A Delsarte–Yudin test of the axes through a regular simplex with 12 vertices as a ground state of −ln r on ℝP¹⁰

N = 12 undirected axes in ℝ¹¹ act as classical particles. Two at an angle θ have the distance r = sin θ. The energy E sums −ln r over all 66 pairs, and E₀ is its minimum. The candidate is the axes through the vectors in ℝ¹² with 1 entry 11 and 11 entries −1, normalized, in the hyperplane of zero sum.

Bounds are rounded outwards (lower ones down, upper ones up).

Each has squared length 132. Moving j of the positive entries, in C(1, j) C(11, j) ways, lowers the dot product by 144j, so the inner product of the unit vectors is 1 − (12/11)j. For axes these inner products are squared.

With t = cos²θ, a pair has f(t) = −½ ln(1 − t). The zonal polynomials of ℝP¹⁰ are P₁ = (11t − 1)/10, P₂ = (65t² − 26t + 1)/40, P₃ = (323t³ − 255t² + 45t − 1)/112, … Decimals are calculated from unrounded values, and then rounded.
t | partners n | f | P₁ | P₂ | P₃
1/121 | 11 | 0.004149401 | −1/11 | 289/14641 | −0.0057619
So E/N = ½ Σ n f = 0.02282171. The candidate's structure factors S_k = 1 + Σ n P_k are S₁ = 0, S₂ = 1620/1331, S₃ = 0.93662, so it's a 1-design. Any configuration's S_k are sums of squares, and for h = Σ c_k P_k,
2E/N = 12c₀ − h(1) + Σ n (f − h) + Σ_(k≥1) c_k S_k.
A bound needs h ≤ f and c₁, c₂, … ≥ 0.

Equality needs h to touch f at the candidate's value of t, tangentially. That takes degree 1, which the design's strength covers. At t = 1/121, f = 0.004149401 and f′ = 0.5041667, so the tangent is h = 0.04581607 + 0.4583333 P₁. The slack f − h = (t − 1/121)² f⁽²⁾(ξ)/2 is nonnegative, like every derivative of f.

Hence E₀/N ≥ (12c₀ − h(1))/2 ≈ (12 × 0.04581607 − 0.5041494)/2. Both slack sums vanish exactly on the candidate, so it is a ground state, and 0.022821 ≤ E₀/N ≤ 0.022822. Newton's products have no negative coefficient on P₁, P₂, …, so the proof works for every f with nonnegative derivatives: the candidate is universally optimal in Cohn and Kumar's sense.